A Bose mixture of 10 + 5 particles with masses 1 and 3

In the 3D continuum (ħ = 1), 10 bosons A of mass 1 and 5 bosons B of mass 3 attract through −g/r, with g = 2 for AA, 1 for BB and 1 for AB. Bound the lowest energy E at zero total momentum.

Final and intermediate bounds are rounded outwards (lower ones down, upper ones up). Gaps come from the printed bounds.

1. Sharing the kinetic energy. Give like pairs k = (pᵢ − pⱼ)/2, and unlike ones, with i in A, k = xpᵢ − ypⱼ, where x + y = 1. Each k is conjugate to its pair's separation, so if the kinetic energy is Σ ak², H is a sum of hydrogen atoms, each at least −g²/(4a). Let S and S′ be each species' sum of p², and ±Q its total momentum. Then Σ k² is (10S − Q²)/4 over AA, (5S′ − Q²)/4 over BB, and 5x²S + 10y²S′ + 2xyQ² over AB. Matching the kinetic energy fixes the three a. The best x below comes from a scan.
x = 3/4: 0.08(10S − Q²)/4 + 0.08(5S′ − Q²)/4 + (8/75)(45S/16 + 5S′/8 + 3Q²/8) = S/2 + S′/6,
so E ≥ −(45·2²/0.08 + 10·1²/0.08 + 50·1²/(8/75))/4 = −11375/16 ≥ −711.0.
x = 5/8: (238/1815)(10S − Q²)/4 + (62/1815)(5S′ − Q²)/4 + (32/363)(125S/64 + 45S′/32 + 15Q²/32) = S/2 + S′/6,
so E ≥ −(45·2²/(238/1815) + 10·1²/(62/1815) + 50·1²/(32/363))/4 ≥ −558.2.

2. Local energy. For ψ > 0, E is at least the least Hψ/ψ (Barta). Take a product of e^(−cr) over pairs, with c = μg and μ the reduced mass. Every 1/r cancels, each pair leaves −c²/(2μ), and each angle leaves −w cos θ, with w the product of the corner's two c over its mass. Maximize each triangle's three angles together. With unit vectors eᵢ along the opposite sides, taken round the triangle, Σ wᵢ cos θᵢ = w₁w₂w₃(Σ 1/wᵢ² − |Σ eᵢ/wᵢ|²)/2. Drop the square, unless one 1/w outweighs the other two: then the maximum is on a line, the two larger w less the smallest. Here c = 1 for AA, 3/2 for BB and 3/4 for AB, and the pairs leave −45 − 10·(3/4) − 50·(3/8) = −285/4.
120 triangles AAA: w = 1, 1, 1 give at most 3·1/2 = 1.5
225 triangles AAB: w = 3/4, 3/4, 3/16 give at most 3/4 + 3/4 − 3/16 ≤ 1.313
100 triangles ABB: w = 9/16, 3/8, 3/8 give at most ((9/16)·(3/8)/(3/8) + (9/16)·(3/8)/(3/8) + (3/8)·(3/8)/(9/16))/2 = 0.6875
Ten triangles BBB: w = 3/4, 3/4, 3/4 give at most 3·(3/4)/2 = 1.125
So E ≥ −285/4 − 120·1.5 − 225·1.313 − 100·0.6875 − 10·1.125 ≥ −626.7.

3. Product states. Any state bounds E from above, by −V²/(4T) after the best dilation, where V is its attraction and T its kinetic energy less the centre of mass's. N particles of mass m add N(1/m − 1/25)⟨p²⟩/2 to T. Clouds from e^(−ar) and e^(−br) have ⟨1/r₁₂⟩ = ab(a² + 3ab + b²)/(a + b)³, which is 5a/8 at a = b. For e^(−ar²/2) and e^(−br²/2) it's 2√(ab/(π(a + b))). T is 4.8 of an A's ⟨p²⟩ plus 11/15 of a B's.
With A in e^(−5r) and B in e^(−7r), T = 4.8·25 + (11/15)·49 = 2339/15 and V = 90·5·5/8 + 10·5·7/8 + 50·5·7·(5² + 3·5·7 + 7²)/12³ ≥ 506.27. So E ≤ −506.27²/(4·(2339/15)) ≤ −410.9.
With A in e^(−2r²) and B in e^(−7r²/2), T = 1.5·(4.8·4 + (11/15)·7) = 73/2 and V = (2/√π)(90·√2 + 10·√(7/2) + 50·√(28/11)) ≥ 254.74. So E ≤ −254.74²/(4·(73/2)) ≤ −444.4.

Result: −558.2 ≤ E ≤ −444.4. Relative to the trial state's total binding, 444.4, the gaps are 60.0% (shared kinetic energy at x = 3/4), 25.6% (shared kinetic energy at x = 5/8) and 41.0% (local energy). Alone, each species' energy is at least −N²(N − 1)mg²/16 (Hall–Post), or −225 − 75/4 in all, so mixing gains at least 200.6.

Second case. 10 bosons A of mass 1 and 5 bosons B of mass 3 attract through −g/r, with g = 3 for AA, 2 for BB and 1 for AB.

1. Sharing the kinetic energy.
x = 3/4: 0.08(10S − Q²)/4 + 0.08(5S′ − Q²)/4 + (8/75)(45S/16 + 5S′/8 + 3Q²/8) = S/2 + S′/6,
so E ≥ −(45·3²/0.08 + 10·2²/0.08 + 50·1²/(8/75))/4 = −24125/16 ≥ −1508.
x = 0.65: (1342/10935)(10S − Q²)/4 + (478/10935)(5S′ − Q²)/4 + (200/2187)(2.1125S + 1.225S′ + 0.455Q²) = S/2 + S′/6,
so E ≥ −(45·3²/(1342/10935) + 10·2²/(478/10935) + 50·1²/(200/2187))/4 ≥ −1191.

2. Local energy. Here c = 3/2 for AA, 3 for BB and 3/4 for AB, and the pairs leave −45·(9/4) − 10·3 − 50·(3/8) = −150.
120 triangles AAA: w = 9/4, 9/4, 9/4 give at most 3·(9/4)/2 = 3.375
225 triangles AAB: w = 9/8, 9/8, 3/16 give at most 9/8 + 9/8 − 3/16 ≤ 2.063
100 triangles ABB: w = 9/16, 3/4, 3/4 give at most ((3/4)·(3/4)/(9/16) + (3/4)·(9/16)/(3/4) + (3/4)·(9/16)/(3/4))/2 ≤ 1.063
Ten triangles BBB: w = 3, 3, 3 give at most 3·3/2 = 4.5
So E ≥ −150 − 120·3.375 − 225·2.063 − 100·1.063 − 10·4.5 ≥ −1171.

3. Product states. T is 4.8 of an A's ⟨p²⟩ plus 11/15 of a B's.
With A in e^(−5r) and B in e^(−7r), T = 4.8·25 + (11/15)·49 = 2339/15 and V = 135·5·5/8 + 20·5·7/8 + 50·5·7·(5² + 3·5·7 + 7²)/12³ ≥ 690.65. So E ≤ −690.65²/(4·(2339/15)) ≤ −764.
With A in e^(−2r²) and B in e^(−7r²/2), T = 1.5·(4.8·4 + (11/15)·7) = 73/2 and V = (2/√π)(135·√2 + 20·√(7/2) + 50·√(28/11)) ≥ 347.66. So E ≤ −347.66²/(4·(73/2)) ≤ −827.

Result: −1171 ≤ E ≤ −827. Relative to the trial state's total binding, 827, the gaps are 82.3% (shared kinetic energy at x = 3/4), 44.0% (shared kinetic energy at x = 0.65) and 41.6% (local energy). Alone, each species' energy is at least −N²(N − 1)mg²/16 (Hall–Post), or −2025/4 − 75 in all, so mixing gains at least 245.

Third case. 10 bosons A of mass 1 and 5 bosons B of mass 3 attract through −g/r, with g = 4 for AA, 1 for BB and 2 for AB.

1. Sharing the kinetic energy.
x = 3/4: 0.08(10S − Q²)/4 + 0.08(5S′ − Q²)/4 + (8/75)(45S/16 + 5S′/8 + 3Q²/8) = S/2 + S′/6,
so E ≥ −(45·4²/0.08 + 10·1²/0.08 + 50·2²/(8/75))/4 = −2750.
x = 0.6: (34/245)(10S − Q²)/4 + (6/245)(5S′ − Q²)/4 + (25/294)(1.8S + 1.6S′ + 0.48Q²) = S/2 + S′/6,
so E ≥ −(45·4²/(34/245) + 10·1²/(6/245) + 50·2²/(25/294))/4 ≥ −1988.

2. Local energy. Here c = 2 for AA, 3/2 for BB and 3/2 for AB, and the pairs leave −45·4 − 10·(3/4) − 50·(3/2) = −525/2.
120 triangles AAA: w = 4, 4, 4 give at most 3·4/2 = 6
225 triangles AAB: w = 3, 3, 3/4 give at most 3 + 3 − 3/4 = 5.25
100 triangles ABB: w = 9/4, 3/4, 3/4 give at most ((9/4)·(3/4)/(3/4) + (9/4)·(3/4)/(3/4) + (3/4)·(3/4)/(9/4))/2 = 2.375
Ten triangles BBB: w = 3/4, 3/4, 3/4 give at most 3·(3/4)/2 = 1.125
So E ≥ −525/2 − 120·6 − 225·5.25 − 100·2.375 − 10·1.125 = −4825/2 ≥ −2413.

3. Product states. T is 4.8 of an A's ⟨p²⟩ plus 11/15 of a B's.
With A in e^(−4r) and B in e^(−5r), T = 4.8·16 + (11/15)·25 = 1427/15 and V = 180·5·4/8 + 10·5·5/8 + 100·4·5·(4² + 3·4·5 + 5²)/9³ ≥ 758.34. So E ≤ −758.34²/(4·(1427/15)) ≤ −1511.
With A in e^(−r²) and B in e^(−3r²/2), T = 1.5·(4.8·2 + (11/15)·3) = 17.7 and V = (2/√π)(180·√1 + 10·√(3/2) + 100·√1.2) ≥ 340.53. So E ≤ −340.53²/(4·17.7) ≤ −1637.

Result: −1988 ≤ E ≤ −1637. Relative to the trial state's total binding, 1637, the gaps are 68.0% (shared kinetic energy at x = 3/4), 21.4% (shared kinetic energy at x = 0.6) and 47.4% (local energy). Alone, each species' energy is at least −N²(N − 1)mg²/16 (Hall–Post), or −900 − 75/4 in all, so mixing gains at least 718.